Sums of squares for the chain with the chiral three-spin term XXZ in a field

Each site n ∈ ℤ has a spin ½, with Pauli matrices Xₙ, Yₙ, Zₙ, and

H = Σₙ [XₙXₙ₊₁Zₙ₊₂ − 0.5 Zₙ].

Bound the ground-state energy per site, e, by writing H as a constant plus squares.

Bounds are rounded outwards (lower ones down, upper ones up), but values after ≈ are rounded to the nearest. Gaps come from the printed numbers.

Term by term, e ≥ −1.5. Anticommuting terms do better, with a term shared among its translates where that helps: (0.5X₁X₂Z₃ + 0.5X₂X₃Z₄ − 0.5Z₂)² = 0.75, so e ≥ −√0.75 ≥ −0.867.

A square A†A has a nonnegative mean, and a Pauli string's lies in [−1, 1]. Write ≃ for equality once summed over translates.
A = 7 − 5Z₂ + 2X₂X₃ + 3X₁X₂Z₃ + 2X₂X₃Z₄ has A†A = 91 − 70Z₂ + 8Z₄ + 28X₂X₃ + 42X₁X₂Z₃ + 28X₂X₃Z₄ ≃ 91 − 62Z₁ + 28X₁X₂ + 70X₁X₂Z₃.
B = 4 − 2Z₃ + X₁X₂Z₃ + 2X₂X₃Z₄ + 2X₃X₄Z₅ has B†B = 29 − 16Z₃ − 4X₁X₂ + 8X₁X₂Z₃ + 16X₂X₃Z₄ + 16X₃X₄Z₅ ≃ 29 − 16Z₁ − 4X₁X₂ + 40X₁X₂Z₃.
The summand of H is then ≃ (1/350) A†A + (1/50) B†B − 21/25 − (1/350) Z₁, so e ≥ −21/25 − 1/350 = −59/70 ≈ −0.8429.

Matrix-product states of bond dimension χ give e ≤ −0.769 (χ = 2), −0.7954 (χ = 4) and −0.7960 (χ = 8 to 32). From its unrounded means, the best has ⟨A†A⟩ = 3.64 and ⟨B†B⟩ = 1.785. With their weights these contribute 0.0104 + 0.0357 = 0.0461 to its excess of about 0.0469 over −59/70, and the leftover strings the rest. The best product state found has −0.7071, which puts the correlation energy at about 0.0889. Gaps to −0.7960 below are fractions of that.

A semidefinite program finds the best squares built from all strings, of limited length, in a window of sites, with leftover terms of H bounded by their size:

most factors | most sites spanned | window | strings | e ≥ | gap | time
1 | 1 | 4 | 13 | −1.5 | 792% | 0.02 s
1 | 1 | 12 | 37 | −1.5 | 792% | 0.03 s
2 | 2 | 4 | 40 | −0.867 | 80% | 0.03 s
2 | 2 | 10 | 112 | −0.847 | 57% | 0.1 s
2 | 3 | 6 | 100 | −0.823 | 30% | 0.1 s
3 | 3 | 4 | 112 | −0.867 | 80% | 0.09 s
3 | 3 | 6 | 208 | −0.7998 | 4.3% | 0.7 s
2 | 3 | 10 | 184 | −0.820 | 27% | 0.5 s
3 | 3 | 8 | 304 | −0.7979 | 2.1% | 4 s
3 | 4 | 6 | 397 | −0.7993 | 3.7% | 3 s

So −0.7979 ≤ e ≤ −0.7960. The lower bound comes from the row (3, 3, 8), by a separate certificate that is not printed.

uncertified mean | best row's optimum | trial state
XₙXₙ₊₁Zₙ₊₂ | −0.433 | −0.426
Zₙ | 0.729 | 0.741
XₙXₙ₊₁ | −0.413 | −0.416